Local energies for a lattice exciton on an open chain of four sites

The bonds ⟨ij⟩ are 1–2, 2–3, 3–4. An electron hops with amplitude −t and a hole with −t′. They have energy U on the same site and V on bonded sites. Enclose the lowest eigenvalue E₀ for
  (a) t = 1; t′ = 4 on 2–3 and 2 elsewhere; U = −6; V = −2
  (b) t = 1; t′ = 3; U = −6; V = −1
  (c) t = 1; t′ = 3; U = −12; V = −1

Bounds are rounded outwards (lower ones down, upper ones up). Percentages come from the rounded numbers as printed.

(a) Let ψ depend on the particles' sites, in the order named. No off-diagonal element is positive, so by Perron–Frobenius some ground state is nonnegative and has every symmetry. Up to the site permutation (1 4)(2 3), the amplitudes (with their weights) are ψ₁ on [1,1] (2), ψ₂ on [1,2] (2), ψ₃ on [1,3] (2), ψ₄ on [1,4] (2), ψ₅ on [2,1] (2), ψ₆ on [2,2] (2), ψ₇ on [2,3] (2), ψ₈ on [2,4] (2). The weight w counts the configurations that share an amplitude. H is symmetric for the squared norm Σ wψ², and ⟨H⟩ = Σ wψ(Hψ)/Σ wψ². On the amplitudes, H acts as
  (Hψ)₁ = −6ψ₁ − 2ψ₂ − ψ₅
  (Hψ)₂ = −2ψ₁ − 2ψ₂ − 4ψ₃ − ψ₆
  (Hψ)₃ = −4ψ₂ − 2ψ₄ − ψ₇
  (Hψ)₄ = −2ψ₃ − ψ₈
  (Hψ)₅ = −ψ₁ − 2ψ₅ − 2ψ₆ − ψ₈
  (Hψ)₆ = −ψ₂ − 2ψ₅ − 6ψ₆ − 5ψ₇
  (Hψ)₇ = −ψ₃ − 5ψ₆ − 2ψ₇ − 2ψ₈
  (Hψ)₈ = −ψ₄ − ψ₅ − 2ψ₇
The row sums are −9, −9, −7, −3, −6, −14, −10, −4, so E₀ ≥ −14 (Gershgorin).

For any positive ψ, the lowest level is a weighted average of the entry-by-entry ratios Hψ/ψ, as the overlap of ψ with that nonnegative ground state shows. So the least ratio is a lower bound (Barta), while ⟨H⟩ is an upper bound. ψ = (1, 1, 1, 1, 1, 3, 2, 1) gives Hψ = (−9, −11, −8, −3, −10, −31, −22, −6), with ratios of about −9, −11, −8, −3, −10, −10.33, −11, −6. The least gives E₀ ≥ −11, and ⟨H⟩ = (−18 − 22 − 16 − 6 − 20 − 186 − 88 − 12)/(2 + 2 + 2 + 2 + 2 + 18 + 8 + 2) = −184/19 ≤ −9.6842.

ψ = (5, 6, 4, 2, 6, 19, 13, 4) gives Hψ = (−48, −57, −41, −12, −59, −197, −133, −34), with ratios of about −9.6, −9.5, −10.25, −6, −9.83, −10.37, −10.23, −8.5. The least gives E₀ ≥ −197/19 ≥ −10.3685, and ⟨H⟩ = (−480 − 684 − 328 − 48 − 708 − 7486 − 3458 − 272)/(50 + 72 + 32 + 8 + 72 + 722 + 338 + 32) = −132/13 ≤ −10.1538.

Hence −10.3685 ≤ E₀ ≤ −10.1538, a gap of 5.2% of the trial energy's depth below the best unsymmetrized configuration (at −6). Numerically (uncertified) E₀ ≈ −10.1906, so the lower bound has 83% of the slack.

(b) Now
  (Hψ)₁ = −6ψ₁ − 3ψ₂ − ψ₅
  (Hψ)₂ = −3ψ₁ − ψ₂ − 3ψ₃ − ψ₆
  (Hψ)₃ = −3ψ₂ − 3ψ₄ − ψ₇
  (Hψ)₄ = −3ψ₃ − ψ₈
  (Hψ)₅ = −ψ₁ − ψ₅ − 3ψ₆ − ψ₈
  (Hψ)₆ = −ψ₂ − 3ψ₅ − 6ψ₆ − 4ψ₇
  (Hψ)₇ = −ψ₃ − 4ψ₆ − ψ₇ − 3ψ₈
  (Hψ)₈ = −ψ₄ − ψ₅ − 3ψ₇
The row sums are −10, −8, −7, −4, −6, −14, −9, −5, so E₀ ≥ −14.

ψ = (2, 2, 2, 1, 2, 5, 3, 2) gives Hψ = (−20, −19, −12, −8, −21, −50, −31, −12), with ratios of about −10, −9.5, −6, −8, −10.5, −10, −10.33, −6. The least gives E₀ ≥ −21/2 = −10.5, and ⟨H⟩ = (−80 − 76 − 48 − 16 − 84 − 500 − 186 − 48)/(8 + 8 + 8 + 2 + 8 + 50 + 18 + 8) = −519/55 ≤ −9.4363.

ψ = (7, 6, 4, 2, 8, 19, 11, 5) gives Hψ = (−68, −58, −35, −17, −77, −188, −106, −43), with ratios of about −9.71, −9.67, −8.75, −8.5, −9.625, −9.89, −9.64, −8.6. The least gives E₀ ≥ −188/19 ≥ −9.8948, and ⟨H⟩ = (−952 − 696 − 280 − 68 − 1232 − 7144 − 2332 − 430)/(98 + 72 + 32 + 8 + 128 + 722 + 242 + 50) = −6567/676 ≤ −9.7144.

Hence −9.8948 ≤ E₀ ≤ −9.7144, a gap of 4.9% of the trial energy's depth below the best unsymmetrized configuration (at −6). Numerically E₀ ≈ −9.7293, so the lower bound has 92% of the slack.

(c) Now
  (Hψ)₁ = −12ψ₁ − 3ψ₂ − ψ₅
  (Hψ)₂ = −3ψ₁ − ψ₂ − 3ψ₃ − ψ₆
  (Hψ)₃ = −3ψ₂ − 3ψ₄ − ψ₇
  (Hψ)₄ = −3ψ₃ − ψ₈
  (Hψ)₅ = −ψ₁ − ψ₅ − 3ψ₆ − ψ₈
  (Hψ)₆ = −ψ₂ − 3ψ₅ − 12ψ₆ − 4ψ₇
  (Hψ)₇ = −ψ₃ − 4ψ₆ − ψ₇ − 3ψ₈
  (Hψ)₈ = −ψ₄ − ψ₅ − 3ψ₇
The row sums are −16, −8, −7, −4, −6, −20, −9, −5, so E₀ ≥ −20.

ψ = (2, 1, 1, 1, 2, 5, 2, 1) gives Hψ = (−29, −15, −8, −4, −20, −75, −26, −9), with ratios −14.5, −15, −8, −4, −10, −15, −13, −9. The least gives E₀ ≥ −15, and ⟨H⟩ = (−116 − 30 − 16 − 8 − 80 − 750 − 104 − 18)/(8 + 2 + 2 + 2 + 8 + 50 + 8 + 2) = −561/41 ≤ −13.6829.

ψ = (8, 4, 2, 1, 5, 18, 6, 2) gives Hψ = (−113, −52, −21, −8, −69, −259, −86, −24), with ratios of about −14.125, −13, −10.5, −8, −13.8, −14.39, −14.33, −12. The least gives E₀ ≥ −259/18 ≥ −14.3889, and ⟨H⟩ = (−1808 − 416 − 84 − 16 − 690 − 9324 − 1032 − 96)/(128 + 32 + 8 + 2 + 50 + 648 + 72 + 8) = −6733/474 ≤ −14.2046.

Hence −14.3889 ≤ E₀ ≤ −14.2046, a gap of 8.4% of the trial energy's depth below the best unsymmetrized configuration (at −12). Numerically E₀ ≈ −14.2475, so the lower bound has 77% of the slack.